The shared proton in SCHCS⁺

In SCHCS⁺, let x be the part of the nuclei's displacement that changes sign when the proton moves from one C to the other, and y the accompanying part that does not, in mass-weighted units of 0.312 and 0.714 √u Å. In cm⁻¹, on the whole plane,

H = −173 ∂²/∂x² − 33 ∂²/∂y² + V(x) + 779(y − x²)², V = −1073.8x² + 462.4x⁴.

The surface was fitted to MP2/def2-TZVPP energies near the valley, for |x| ≤ 1.25 (rms error 20 cm⁻¹); the rounded numbers define H. With other modes frozen and an approximate barrier, its splittings can be far from the molecule's. Bound the lowest levels that are even and odd in x, E₀ and E₁, and δ = E₁ − E₀. All claims are about this model, not about experiment.

Bounds, including intermediate ones, derived ones and any figure marked "at least", are rounded outwards (lower ones down, upper ones up). Percentages and values of δ come from the printed numbers.

The valley y = x² has minima of −623.4 at x = ±1.078. At each x, the motion in y is an oscillator with ground energy √(33·779) ≥ 160.334. Replacing it by that number lowers H (Brattsev and Epstein's form of the Born–Oppenheimer bound). The remaining −173 d²/dx² + V has certified levels above −192.357 and 10.484, so E₀ and E₁ are at least −32.023 and 170.818.

The same oscillator state, f(x)exp(−a(y − x²)²/2) with a = √(779/33), gives Born and Huang's upper bounds. Its dependence on x adds 2·173·ax² ≤ 1681.1x² to V, and the levels are at most 551.654 and 1428.085. Holding the Gaussian at y = 0.39 instead turns V into 118.4859 − 1681.42x² + 1241.4x⁴, and gives 186.775 and 587.479.

For a convergent lower bound, set aside 0.2 of the spring as a fixed oscillator:

779(y − x²)² = 155.8(y − 0.39)² + 623.2S² − (155.8/0.8)(x² − 0.39)², S = y − 0.39 − (x² − 0.39)/0.8.

V plus the negative term is about −9033.367 + 2182.84x² + 267.65(x² − 5.8)². So H is two oscillators, with quanta 1229.0 and 143.41, plus squares. Bazley and Fox's S² ≥ SPS, with P the projector on products of N states in x, of one parity, and L in y, and the like for the other square, leaves a finite matrix. The upper ends are Ritz values in (N + 1) × (L + 1) states. Past 8 × 6, each row is the tightest on E₀ of three sizes tried.

N × L | E₀ | E₁ | δ | time
3 × 2 | [−842, 165] | [35, 444] | [−130, 1286] | 30 ms
4 × 3 | [124, 160] | [297, 433] | [137, 309] | 30 ms
6 × 4 | [150.9, 156.7] | [400, 430] | [243, 280] | 40 ms
8 × 6 | [155.23, 155.82] | [427.11, 427.91] | [271.2, 272.7] | 50 ms
8 × 11 | [155.6971, 155.7031] | [427.7926, 427.8019] | [272.089, 272.105] | 60 ms
11 × 15 | [155.701932, 155.702007] | [427.80053, 427.80064] | [272.09852, 272.09871] | 200 ms

This passes the adiabatic lower bound at 4 × 3. Relative to the zero-point energy 779, that bound is off by 24%, Born and Huang's by 51% and the fixed Gaussian's by 4.0%. For this model of SCHCS⁺, the best bounds above give 272.09852 ≤ δ ≤ 272.09871. Differences of one-sided bounds are not bounds: the valley alone gives δ ≈ 202.841 (too low), Born and Huang's state gives δ ≈ 876.431 (too high) and the fixed Gaussian gives δ ≈ 400.704 (too high). E₀ lies below the saddle's energy plus the zero-point energy in y, by at least 4.6.

Gaps and ratios use the printed bounds unless stated. Intermediate decimals and uncertified values are each rounded from full precision.